Stability against breakup of an exciton on a neutral double donor with hole mass 1 and electron mass 50 in a plane

Five point charges move in a continuous plane, with H = Σ pᵢ²/2mᵢ + Σᵢ<ⱼ qᵢqⱼ/rᵢⱼ and ħ = 1. Particles 1 to 5 have charges +2, −1, −1, −1, +1 and masses ∞, 50, 50, 50, 1. E is the bottom of the spectrum. No exclusion principle is imposed, as if identical particles were bosons or all had different internal states. Labels such as 12 name groups of particles. Is there a bound state, and by how much?

All bounds are rounded outwards (lower ones down, upper ones up), with T rounded up. Percentages come from the printed numbers and, except the first trial function's, are rounded down.

By the HVZ theorem the continuum starts at the lowest breakup into two fragments. A trial energy proves binding only against lower bounds on those. A fragment with no attraction counts as 0, and a pair with attraction −g/r and ν = 1/mᵢ + 1/mⱼ has −2g²/ν. Triples are bounded below by a verified local energy (Barta) or by their pairs, and quadruples by a splitting into triples. Upper bounds come from Gaussians or from their own breakups. Rounded outwards:
12, 13, 14: g = 2, ν = 0.02, energy −400
25, 35, 45: g = 1, ν = 1.02, energy [−1.97, −1.96]
123, 124, 134: [−597.31, −594.98], at least 48% below its pair 12
125, 135, 145: [−400.78, −400.00], not shown to be below its pair 12
235, 245, 345: [−2.56, −2.55], at least 29% below its pair 25
1234: [−675.51, −646.80]
1235, 1245, 1345: [−610.86, −594.98]
2345: [−3.84, −2.55]

The breakups, up to symmetry, are:
fragments | their charges | energy
1234 + 5 | −1, +1 | [−675.51, −646.80]
123 + 45 | 0, 0 | [−599.28, −596.94]
1235 + 4 | +1, −1 | [−610.86, −594.98]
235 + 14 | −1, +1 | [−402.56, −402.55]
125 + 34 | +2, −2 | [−400.78, −400.00]
2345 + 1 | −2, +2 | [−3.84, −2.55]
234 + 15 | −3, +3 | 0
The lowest is 1234 + 5. If the lowest breakup has oppositely charged fragments, their 1/r tail binds them. So it's enough to get below the breakups whose fragments aren't oppositely charged, which lie at or above −599.28 (123 + 45). The fragments 1234 + 5 already do, so the system is bound whatever a trial function gives.

A first trial function is exp(−Σ aᵢⱼrᵢⱼ²), with a₁₂ = a₁₃ = a₁₄ = 6600, a₂₅ = a₃₅ = a₄₅ = 0.51 and the rest zero. Its kinetic energy is Σaν ≈ (3 × 6600 × 0.02 + 3 × 0.51 × 1.02) ≈ 398. Each ⟨1/r⟩ is √(2π/Ω), where Ω is the pair's resistance in a network of conductances aᵢⱼ: Ω₁₂ = Ω₁₃ = Ω₁₄ = 1.515×10⁻⁴, Ω₁₅ = 0.6536, Ω₂₃ = Ω₂₄ = Ω₃₄ = 3.030×10⁻⁴, Ω₂₅ = Ω₃₅ = Ω₄₅ = 0.6537. The potential energy is −6 × 203.6 + 2 × 3.101 + 3 × 144.0 − 3 × 3.100 ≈ −793. The total, about −395, is 42% short of −675.51.

Sums of such Gaussians, symmetrized and with every aᵢⱼ locally optimized as a random search adds terms, under a growing cap on their widths, give in ball arithmetic the upper bounds U. Margins are relative, and rounded down.
Gaussians | U | margin below −675.51 | below −646.80 (no proof) | seconds
1 | −539 | −20.3% | −16.7% | 0.03
4 | −636 | −5.85% | −1.67% | 0.2
12 | −646 | −4.37% | −0.124% | 1
35 | −648.43 | −4.01% | 0.252% | 2.7
100 | −648.75 | −3.97% | 0.301% | 9.3
300 | −648.80 | −3.96% | 0.309% | 40

The system is bound, as argued above. But U doesn't get below −675.51, so no least binding energy is proved. A separate splitting of H into triples gives E ≥ −689.0, so the binding energy is at most 42.2.

In the last trial state (⟨1/r⟩ is rounded so as to raise the energy, and ⟨r⟩ is uncertified):
pairs | qᵢqⱼ | ⟨1/r⟩ | ⟨r⟩ | ⟨r⟩ of the pair alone
12, 13, 14 | −2 | 282.37 | 0.00842 | 0.00500
15 | +2 | 3.9727 | 0.500 | –
23, 24, 34 | +1 | 133.54 | 0.0133 | –
25, 35, 45 | −1 | 3.9748 | 0.500 | 0.510
Its potential energy is thus V ≤ −1297.5, and its kinetic energy is found to be T ≤ 10781/m₂ + 10781/m₃ + 10781/m₄ + 1.9840/m₅. For other masses the same state, best dilated, gives E ≤ −V²/(4T). That proves binding if it's below each breakup whose fragments don't have opposite charges, since a 1/r tail binds any that do. For a fragment of three or more, lighter particles keep the lower bound, and ones f times as heavy at worst multiply it by f. For example:
change | T | E ≤ | those breakups ≥ | verdict
m₂ × 0.5 | 864.47 | −486.8 | −599.3 (123 + 45) | undecided
m₂ × 0.9 | 672.81 | −625.5 | −599.3 (123 + 45) | bound
m₂ × 1.1 | 629.25 | −668.8 | −659.1 (123 + 45) | bound
m₂ × 2 | 541.04 | −777.9 | −1196.6 (123 + 45) | undecided